A ±J spin glass on the three-leg ladder, repeating every 24 sites

The infinite three-leg ladder consists of the integer points (x, y) with y = 0, 2 (type A) or 1 (type B), with metric R² = x² + y². Spins σ = ±1 have H = −Σ J σσ′, with bonds on the pairs at R² = 1. The couplings have period (8,0). A cell's sites are a (0,0), b (1,0), c (2,0), d (3,0), e (4,0), f (5,0), g (6,0), h (7,0), i (0,1), j (1,1), k (2,1), l (3,1), m (4,1), n (5,1), o (6,1), p (7,1), q (0,2), r (1,2), s (2,2), t (3,2), u (4,2), v (5,2), w (6,2), x (7,2). Two letters name a bond, which may cross into the next cell. Unless listed, J = 1.

Sample 1: J = −1 on ai, bc, dl, fn, ij, iq, jk, ks, lm, mn, op, px, qx, rs, uv.
Sample 2: J = −1 on bc, de, ip, jr, kl, ks, lm, mn, px, qr, rs.
Sample 3: J = −1 on jk, jr, lm, wx.
Sample 4: J = −1 on ai, de, jk, ks, no, nv, px, qx, st, vw, wx.

Bound each sample's ground-state energy per cell, E₀, over all configurations of the infinite lattice.

Per cell, E = −S + 2W, where S is the sum of the strengths |J|, and W is that sum over the broken (positive) terms. A loop with a negative product of J is frustrated: it must break a bond. If such loops are weighted so that those through each term add to at most its strength, their total weight is at most W. Those tried here repeat no letter, and loops must close in the infinite lattice.

Sample 1 has S = 40. Its shortest candidates have 4 terms (ahpi, cdlk, fgon, ghpo, ipxq, jksr, klts, lmut), and the best weights give W ≥ 5.
The certificate puts weight 1 on cdlk, ghpo, ipxq, jksr, lmut. So E₀ ≥ −40 + 2·5 = −30.
Setting σ = +1 only on c, i, k, l, n, o, v, w, x breaks cd, go, ip, lt, rs, so W = 5 and E₀ = −30. A ground state can break terms with spare strength only at zero density, and here these are ab, ah, ai, bc, bj, de, ef, em, fg, fn, ij, mn, no, nv, ow, qr, st, uv, vw, wx.

Sample 2 has S = 40. Its shortest candidates have 4 terms (ahpi, bckj, cdlk, efnm, jksr, lmut, mnvu, opxw), and the best weights give W ≥ 6.
The certificate puts weight 1 on ahpi, cdlk, efnm, jksr, lmut, opxw. So E₀ ≥ −40 + 2·6 = −28.
Setting σ = +1 only on c, d, k, m, r breaks dl, em, ip, jk, mu, px, so W = 6 and E₀ = −28. Strength is spare on ab, bc, bj, de, fg, gh, go, ij, iq, no, nv, qr, qx, st, uv, vw.

Sample 3 has S = 40. Its shortest candidates have 4 terms (bckj, deml, ijrq, lmut, opxw), and the best weights give W ≥ 4.
The certificate puts weight 1 on bckj, ijrq, lmut, opxw. So E₀ ≥ −40 + 2·4 = −32.
Setting σ = +1 on the whole cell breaks jk, jr, lm, wx, so W = 4 and E₀ = −32. Strength is spare on ab, ah, ai, cd, de, dl, ef, em, fg, fn, gh, go, hp, ip, kl, ks, mn, no, nv, qx, rs, st, uv, vw.

Sample 4 has S = 40. Its shortest candidates have 4 terms (abji, ahpi, bckj, deml, fgon, mnvu, nowv), and the best weights give W ≥ 5.
The certificate puts weight 1 on ahpi, bckj, deml, fgon, mnvu. So E₀ ≥ −40 + 2·5 = −30.
Setting σ = +1 only on c, d, k, l, t, u, v, x breaks ai, bc, lm, mu, no, so W = 5 and E₀ = −30. Strength is spare on ab, cd, ef, gh, ij, iq, jr, kl, ks, lt, op, ow, px, qr, qx, rs, st, tu, vw, wx.

All this took 3 s.